Testing a local energy with a kink for a linear-plus-cubic potential on the line

(a) A particle on the line has H = −d²/dx² + V with V = |x|³/2 + 4|x| (ħ²/2m = 1). E₀ is its lowest energy. It is claimed that ξ = exp(|x|/2 − 7x²/8) has Hξ/ξ ≥ C = 3/2 for x ≠ 0, and hence that E₀ ≥ C. Check the argument and its conclusion.
(b) As in (a), with V = 9|x|³ + 4|x|, ξ = exp(|x|/2 − 2x²) and C = 15/4.

Bounds are rounded outwards (lower ones down, upper ones up). Gaps and percentages come from the rounded numbers as printed.

(a) The ground state has no node, so work among even states. By symmetry all formulas are written for x > 0.

With W = −ξ′/ξ = 7x/4 − 1/2 and U = V + W′ − W²,
  W′ = 7/4 and W² = 49x²/16 − 7x/4 + 1/4
  U = x³/2 − 49x²/16 + 23x/4 + 3/2
  U − 3/2 = x³/2 − 49x²/16 + 23x/4 = (1/2)x(x − 49/16)² + 543x/512 ≥ 0
so the premise is right. But W jumps from 1/2 to −1/2 at the origin, which adds −δ(x) to U. The argument proves only H + δ(x) ≥ 3/2.

For real W(x), integrating ‖ψ′ + Wψ‖² by parts gives H = A†A + U, with A = d/dx + W and U = V + W′ − W² (W(0) = 0 leaves no boundary term). As A†A ≥ 0, E₀ ≥ inf U, and a number lies under U if the difference can be written with no negative term. With W = ax, U = x³/2 − a²x² + 4x + a, and inf U is largest near a = 1.68. For W = 5x/3,
  W′ = 5/3 and W² = 25x²/9
  U = x³/2 − 25x²/9 + 4x + 5/3
  U − 5/3 = x³/2 − 25x²/9 + 4x = (1/2)x(x − 25/9)² + 23x/162 ≥ 0
so E₀ ≥ 5/3 > 1.666. That exceeds C, so the conclusion happens to be true.

Upper bound. The mean energy of any trial state is at least E₀. The state ψ = e^(−a²x²/2) has ⟨xⁿ⁺²⟩/⟨xⁿ⟩ = (n + 1)/(2a²) and ⟨x⟩ = 1/(√π·a), and kinetic energy a²/2. So ⟨H⟩ = a²/2 + 1/(2√π·a³) + 4/(√π·a), which has a minimum near a = 1.39, and a = 4/3 gives E₀ ≤ 8/9 + 27/(128√π) + 3/√π < 2.701.

So 1.666 ≤ E₀ ≤ 2.701, a gap of 39% of the zero-point energy. Numerically (uncertified) E₀ ≈ 2.6875. On the same scale the lower bound misses it by 38%, and the upper by 0.50%. C = 1.5 lies below the numerical E₀ by 44% of that scale.

(b) With W = −ξ′/ξ = 4x − 1/2 and U = V + W′ − W²,
  W′ = 4 and W² = 16x² − 4x + 1/4
  U = 9x³ − 16x² + 8x + 15/4
  U − 15/4 = 9x³ − 16x² + 8x = 8x(x − 1)² + x³ ≥ 0
so the premise is right. But W jumps from 1/2 to −1/2 at the origin, which adds −δ(x) to U. The argument proves only H + δ(x) ≥ 15/4.

The state ψ = e^(−a²x²/2) has ⟨xⁿ⁺²⟩/⟨xⁿ⟩ = (n + 1)/(2a²) and ⟨x⟩ = 1/(√π·a), and kinetic energy a²/2. So ⟨H⟩ = a²/2 + 9/(√π·a³) + 4/(√π·a), which has a minimum near a = 1.87, and a = 11/6 gives E₀ ≤ 121/72 + 1944/(1331√π) + 24/(11√π) < 3.736. That is less than C, so the conclusion is false.

A valid lower bound. With W = ax, U = 9x³ − a²x² + 4x + a, and inf U is largest near a = 3.46. For W = 41x/12,
  W′ = 41/12 and W² = 1681x²/144
  U = 9x³ − 1681x²/144 + 4x + 41/12
  U − 41/12 = 9x³ − 1681x²/144 + 4x = 9x(x − 2/3)² + 47x²/144 ≥ 0
so E₀ ≥ 41/12 > 3.416.

So 3.416 ≤ E₀ ≤ 3.736, a gap of 8.6% of the zero-point energy. Numerically (uncertified) E₀ ≈ 3.7299. On the same scale the lower bound misses it by 8.4%, and the upper by 0.16%. C = 3.75 lies above the numerical E₀ by 0.54% of that scale.